He₂³⁺ at a bond length of 1 in a spheroidal cavity: a two-sided bound from Temple's inequality, and the terms that raise the lower bound

An electron moves around two fixed nuclei on the z axis: A, of charge 2, at z = −0.5, and B, of charge 2, at z = 0.5. Its distances are a from A and b from B. A hard wall confines it to a + b ≤ 4. E is the ground-state energy. In atomic units, without the constant Coulomb energy between A and B,
  H = −∇²/2 + V, with V = −2/a − 2/b.
The task is to bound E from both sides, without a basis set. Proved bounds are rounded outwards at each step, starting from unrounded values. The window and the final percentages come from the printed energies, and a number after “at most” is rounded up.

The configurations are |a − b| ≤ 1 ≤ a + b ≤ 4. Let c = (a² + b² − 1)/(2ab), the cosine of the angle between the directions to A and B. The lowest state is unique and has no nodes, so it is a function of a and b that is symmetric in a and b. With Δ = ∇²,
  |∇a|² = 1, |∇b|² = 1, ∇a·∇b = c, Δa = 2/a, Δb = 2/b.

Let E₁ be the next level among states of this form, or the start of their continuum if there is none. On these states (H − E)(H − E₁) ≥ 0, as no level lies between. For a trial state with mean ⟨H⟩ < E₁ and variance σ² = ⟨H²⟩ − ⟨H⟩², that gives
  ⟨H⟩ − σ²/(E₁ − ⟨H⟩) ≤ E ≤ ⟨H⟩ (Temple's inequality).
E₁ may be replaced by a proved lower bound that is still above ⟨H⟩, but not by a variational estimate, which is too high. So first bound E₁ from below.

Share the kinetic energy between K = −κ∇²/2 − 2/a − 2/b and L = −η²∇²/2, with κ + η² = 1.
Take K first, without the wall. In every state of this symmetry ⟨1/a⟩ = ⟨1/b⟩, so both nuclei may be put at A. Dropping the condition on parity can then only lower each level. The result is hydrogen-like, with levels −8/(κn²), and among all states with this angular momentum about the axis there is one with n = 1 below those with n = 2. So its two lowest levels are at least K₀ = −8/κ and K₁ = −2/κ.
Now take L. The spheroid lies inside a sphere of radius 2, which has lower levels. The kinetic energy's levels are η²j²/8, where for the two lowest of this symmetry j is the first zero of the Bessel function of order 1/2 (j² > 9.86) or 5/2 (j² > 33.21). So its two lowest levels are at least L₀ = 1.232η² and L₁ = 4.151η².
By Weyl's inequality, E₁ is at least K₁ + L₀ and at least K₀ + L₁. Scan η from 0 to 0.95 in steps of 0.05. Some of the results, including the best, are:
  η | K₁ + L₀ | K₀ + L₁
  0 | −2.00 | −8.00
  0.3 | −2.09 | −8.42
  0.6 | −2.69 | −11.01
  0.9 | −9.53 | −38.75
The best is η = 0, which proves E₁ ≥ −2.00.

So use E₁ ≥ −2. Now take ψ = wP exp(−S), where w = 4 − a − b vanishes on the wall. For any function g,
  H(g exp(−S)) = (Wg + ∇S·∇g − Δg/2) exp(−S), with W = V + ΔS/2 − |∇S|²/2.
The variance is the mean square of Hψ/ψ − ⟨H⟩, the deviation of the local energy. Each round shows how much of it lies in a few regions, but chooses its term by scanning a fixed list of 14 terms for P and 3 for S, with S limited to three terms in all. A constant in a denominator is tried at two values, and the better is used. Terms are ranked by the lower bound that they give. The best term, one of the next four, the one with the lowest ⟨H⟩ and a few drawn at random are shortlisted and optimized more thoroughly, and the best of them is kept. A large variational calculation, which is no part of the proof, is done first to set the regions and the constants, to measure gains and to judge when to stop.
The tables below are only computed. Those of the shortlists use unrounded values, and leave out near-ties with the best. For each state that is kept, P is optimized again after S is rounded, and ⟨H⟩ and σ² are enclosed by quadrature with rigorous error bounds.

Start with S = 1.1(a + b) and P = 1.
Then ⟨H⟩ ≈ −4.2430 and σ² ≤ 1.68. Temple's correction is at most 1.68/2.24 ≤ 0.750, which proves −4.994 ≤ E ≤ −4.243.

Round 1. The variance in a few regions, which may overlap, is:
  region | probability | share of σ² | mean deviation there
  min(a, b) < 0.22 | 7% | 53% | −2.2
  min(a, b) > 0.97 | 6% | 6% | −0.9
  c < −0.6 | 12% | 20% | 1.2
With all the parameters optimized again for each shortlisted term:
  term | its coefficient | ⟨H⟩ | σ² | lower bound
  a + b in P | no gain (meaning under about 1% of what is left to gain)
  (a − b)² in S | −0.36 | −4.37132 | 0.0790 | −4.4046
  1/(2 + a)³ + 1/(2 + b)³ in P | −55 | −4.35612 | 0.199 | −4.4406
Keep (a − b)² in S. Rounded, S = 0.98(a + b) − 0.35(a − b)² and P = 1.
Then ⟨H⟩ ≈ −4.37068 and σ² ≤ 0.0809. Temple's correction is at most 0.0809/2.37 ≤ 0.0342, which proves −4.4049 ≤ E ≤ −4.3706.

Round 2. The variance in a few regions, which may overlap, is:
  region | probability | share of σ² | mean deviation there
  min(a, b) < 0.22 | 8% | 2% | −0.09
  min(a, b) > 0.97 | 6% | 84% | −0.5
  c < −0.6 | 10% | 3% | 0.07
With all the parameters optimized again for each shortlisted term:
  term | its coefficient | ⟨H⟩ | σ² | lower bound
  (a + b)³ in P | 0.014 | −4.38012 | 0.0284 | −4.3920
  (a + b)² in P | 0.044 | −4.37707 | 0.0524 | −4.3991
  (a + b)² in S | −0.071 | −4.37980 | 0.0286 | −4.3918
  (a − b)⁴ in S | 0.025 | −4.37167 | 0.0736 | −4.4027
  ab in P | 0.18 | −4.37719 | 0.0518 | −4.3990
Keep (a + b)² in S, although (a + b)³ in P gives a lower ⟨H⟩. Rounded, S = 1.14(a + b) − 0.355(a − b)² − 0.07(a + b)² and P = 1.
Then ⟨H⟩ ≈ −4.37977 and σ² ≤ 0.0287. Temple's correction is at most 0.0287/2.37 ≤ 0.0122, which proves −4.3920 ≤ E ≤ −4.3797.

Round 3. The variance in a few regions, which may overlap, is:
  region | probability | share of σ² | mean deviation there
  min(a, b) < 0.22 | 8% | 15% | −0.15
  min(a, b) > 0.97 | 8% | 46% | 0.11
  c < −0.6 | 9% | 8% | 0.10
With all the parameters optimized again for each shortlisted term:
  term | its coefficient | ⟨H⟩ | σ² | lower bound
  1/(2 + a)² + 1/(2 + b)² in P | −1.1 | −4.38050 | 0.0153 | −4.3869
  1/(2 + a) + 1/(2 + b) in P | −0.78 | −4.38065 | 0.0132 | −4.3862
  a + b in P | 2.0 | −4.38093 | 0.00882 | −4.3846
  ab in P | no gain
Keep a + b in P. Rounded, S = 1.97(a + b) − 0.36(a − b)² − 0.17(a + b)² and P = 1 + 2(a + b).
Then ⟨H⟩ ≈ −4.380977 and σ² ≤ 0.00878. Temple's correction is at most 0.00878/2.38 ≤ 0.00369, which proves −4.38467 ≤ E ≤ −4.38097.

Round 4. The variance in a few regions, which may overlap, is:
  region | probability | share of σ² | mean deviation there
  min(a, b) < 0.22 | 8% | 29% | −0.05
  min(a, b) > 0.97 | 8% | 22% | 0.08
  c < −0.6 | 9% | 21% | 0.01
With all the parameters optimized again for each shortlisted term:
  term | its coefficient | ⟨H⟩ | σ² | lower bound
  1/(3 + a + b) in P | −3.2 | −4.381048 | 0.00665 | −4.38384
  1/(0.5 + a)² + 1/(0.5 + b)² in P | −0.0064 | −4.380992 | 0.00837 | −4.38451
  a(a − b)² + b(b − a)² in P | −0.69 | −4.380800 | 0.00704 | −4.38376
  (a − b)⁴ in P | −0.066 | −4.381127 | 0.00425 | −4.38291
  (a − b)⁶ in P | −0.036 | −4.381133 | 0.00470 | −4.38311
Keep (a − b)⁴ in P, although (a − b)⁶ in P gives a lower ⟨H⟩. Rounded, S = 1.94(a + b) − 0.4(a − b)² − 0.167(a + b)² and P = 1 + 1.74(a + b) − 0.07(a − b)⁴.
Then ⟨H⟩ ≈ −4.381073 and σ² ≤ 0.00441. Temple's correction is at most 0.00441/2.38 ≤ 0.00186, which proves −4.38294 ≤ E ≤ −4.38107.

Round 5. The variance in a few regions, which may overlap, is:
  region | probability | share of σ² | mean deviation there
  min(a, b) < 0.22 | 8% | 12% | 0.032
  min(a, b) > 0.97 | 8% | 52% | 0.09
  c < −0.6 | 9% | 3% | −0.006
With all the parameters optimized again for each shortlisted term:
  term | its coefficient | ⟨H⟩ | σ² | lower bound
  ab in P | −0.44 | −4.381152 | 0.00367 | −4.38269
  (a + b)³ in P | 3.9 | −4.381287 | 0.00235 | −4.38227
  (a − b)⁶ in P | no gain
  1/(3 + a + b) in P | −3.2 | −4.381287 | 0.00191 | −4.38209
  1/(0.5 + a)³ + 1/(0.5 + b)³ in P | 0.0062 | −4.381200 | 0.00302 | −4.38247
  1/(0.5 + a)² + 1/(0.5 + b)² in P | 0.022 | −4.381203 | 0.00299 | −4.38246
Keep 1/(3 + a + b) in P. Rounded, S = 2.47(a + b) − 0.394(a − b)² − 0.226(a + b)² and P = 1 − 0.34(a + b) + 0.0032(a − b)⁴ − 3.19/(3 + a + b).
Then ⟨H⟩ ≈ −4.3812720 and σ² ≤ 0.00198. Temple's correction is at most 0.00198/2.38 ≤ 8.32×10⁻⁴, which proves −4.382105 ≤ E ≤ −4.381272.
Only five rounds were planned, so stop here.

The window is 8.3×10⁻⁴ wide. The large variational calculation gives E ≈ −4.381385 and E₁ ≤ 0.41 (computed). So 86% of the window lies below E, and a better bound on E₁ could cut Temple's correction by at most 51%.